Bounds on the magnetization curve of the spin-1/2 Heisenberg antiferromagnet on a partly bond-decorated CdSO₄ net, J = (1/2, 1)

Spins 1/2 sit on the infinite CdSO₄ net with an extra site on each bond of one kind. Its 3D cell has four sites (A1, A2, B1, B2), and A1(1,0,0) is A1 shifted by (1,0,0) cells. Each cell's six bonds form two symmetry classes:
class 1, J₁ = 1/2: A1–A1(1,0,0), A2–A2(0,1,0) (original bonds, making chains)
class 2, J₂ = 1: A1–B1, A1–B2, A2–B1, A2–B2(0,0,−1) (making chains)
H = Σ J Sᵢ·Sⱼ − h Σ Sᶻᵢ counts each bond once, with ħ = 1. Bound the ground-state energy per site e at every h ≥ 0, and the field h* at which all spins become polarized.

Decimal bounds and ranges are rounded outwards (lower ends down, upper ends up). Gaps and the trial energy's size come from the rounded bounds.

Let c₁, c₂ be the mean of ⟨S·S⟩ over each class, and m that of ⟨Sᶻ⟩, which by site letter is m = (1/2)m(A) + (1/2)m(B). Then e = (1/4)c₁ + c₂ − hm. A piece with total spin T has Tᶻ ≤ T, so any rising line under its levels, plotted against T, is an operator inequality in Tᶻ. Averaged over the piece's symmetry copies, it holds for these means in any state. S₁, S₂, … are a piece's spins as listed, and a sum of spins shares its letter with its quantum number.

The bond A1–A1(1,0,0) has levels −3/4, 1/4 at T = 0, 1, so c₁ ≥ max[−3/4, 2m(A) − 3/4].
The bond A1–B1 likewise gives c₂ ≥ max[−3/4, m(A) + m(B) − 3/4].
(a) On the three-arm star {A1, B1, B2, A1(1,0,0)}, K = S₂+S₃+S₄ and T = S₁+K give S₁·K = (1/2)T(T+1) − (1/2)K(K+1) − 3/8. Its lowest level for each T is −3/4, −5/4, 3/4 at T = 0, 1, 2, and Tᶻ averages to 2m(A) + 2m(B). So
  c₁ + 2c₂ ≥ max[−5/4, 4m(A) + 4m(B) − 13/4].
(b) On the two-arm star {A1, B1, B2}, K = S₂+S₃ and T = S₁+K give S₁·K = (1/2)T(T+1) − (1/2)K(K+1) − 3/8. Its lowest level for each T is −1, 1/2 at T = 1/2, 3/2, and Tᶻ averages to m(A) + 2m(B). So
  2c₂ ≥ max[−1, (3/2)m(A) + 3m(B) − 7/4].
(c) On the four-arm star {A1, B1, B2, A1(1,0,0), A1(−1,0,0)}, K = S₂+S₃+S₄+S₅ and T = S₁+K give S₁·K = (1/2)T(T+1) − (1/2)K(K+1) − 3/8. Its lowest level for each T is −1, −3/2, 1 at T = 1/2, 3/2, 5/2, and Tᶻ averages to 3m(A) + 2m(B). So
  2c₁ + 2c₂ ≥ max[−3/2, (15/2)m(A) + 5m(B) − 21/4].

Minimizing e under these, with c₁ ≤ 1/4, c₂ ≤ 1/4, |m(A)| ≤ 1/2 and |m(B)| ≤ 1/2, gives a broken line:
h | optimal c₁, c₂ | optimal m(A), m(B) | e ≥
0 to 3/2 | −1/4, −1/2 | 1/4, 0 | −9/16 − (1/8)h
3/2 to 8/3 | −13/28, −2/7 | 1/7, 9/28 | −45/112 − (13/56)h
above 8/3 | 1/4, 1/4 | 1/2, 1/2 | 5/16 − (1/2)h
As e is concave in h, and its slope is at least −1/2, only the corners need proof, each by a positive combination of the inequalities:
  h = 0: e = (1/4)(c₁ + 2c₂) + (1/2)c₂ ≥ −5/16 − 1/4 = −9/16
  h = 3/2: e = (3/4)(c₂ − m(A) − m(B)) + (1/4)(c₁ + c₂) ≥ −9/16 − 3/16 = −3/4
  h = 8/3: e = (1/4)(c₁ − 2m(A)) + (1/3)(c₂ − m(A) − m(B)) + (1/6)(4c₂ − 3m(A) − 6m(B)) ≥ −3/16 − 1/4 − 7/12 = −49/48

Trial states give upper bounds. In the cone state the spins have azimuth 0° at A1, 0° at A2, 180° at B1, 180° at B2, advancing by 180°, 180° and 0° per cell along the axes, and one polar angle θ. So e ≤ −(5/16) sin²θ + (5/16) cos²θ − (1/2)h cos θ, which is least at cos θ = (2/5)h, up to 1.
State 1 has all spins up: c₁ = 1/4, c₂ = 1/4 and m = 1/2, so e ≤ 5/16 − (1/2)h.

The pieces are added one at a time below. Gaps are relative to 0.312, the size of the trial energy at h = 0. The last column is what the inequalities allow once e is at most the trial energy, before that is rounded.
h | e ≥ from bonds | with (a) | with (b) | with (c) | e ≤ | gap | m over its saturated value
0 | −0.938 | −0.688 | −0.563 | −0.563 | −0.312 (cone) | 80% | ≤ 0.54
0.5 | −0.938 | −0.688 | −0.625 | −0.625 | −0.337 (cone) | 92% | ≤ 0.64
1 | −0.938 | −0.688 | −0.688 | −0.688 | −0.412 (cone) | 88% | ≤ 0.73
1.5 | −0.938 | −0.813 | −0.788 | −0.750 | −0.537 (cone) | 68% | ≤ 0.83
2 | −0.938 | −0.938 | −0.888 | −0.867 | −0.712 (cone) | 50% | 0.15 to 0.93
2.5 | −1.063 | −1.063 | −0.988 | −0.983 | −0.937 (state 1) | 15% | 0.37 to 1.00

Above h = 8/3 the lower bound equals the polarized state's energy, so h* ≤ 8/3. The cone is lower than that state up to h = 5/2. Small tilts εu, with u = 5, 5, −3, −3 on A1, A2, B1, B2 and reversed with each step along the first or second axis, do better. As Σ(uᵢ − uⱼ)² is 200 and 256 by class, they change a cell's energy by ε²/2 times hΣSᵢuᵢ² − ΣJSᵢSⱼ(uᵢ − uⱼ)² = 34h − 89, which is negative for h < 89/34. So 2.617 ≤ h* ≤ 2.667.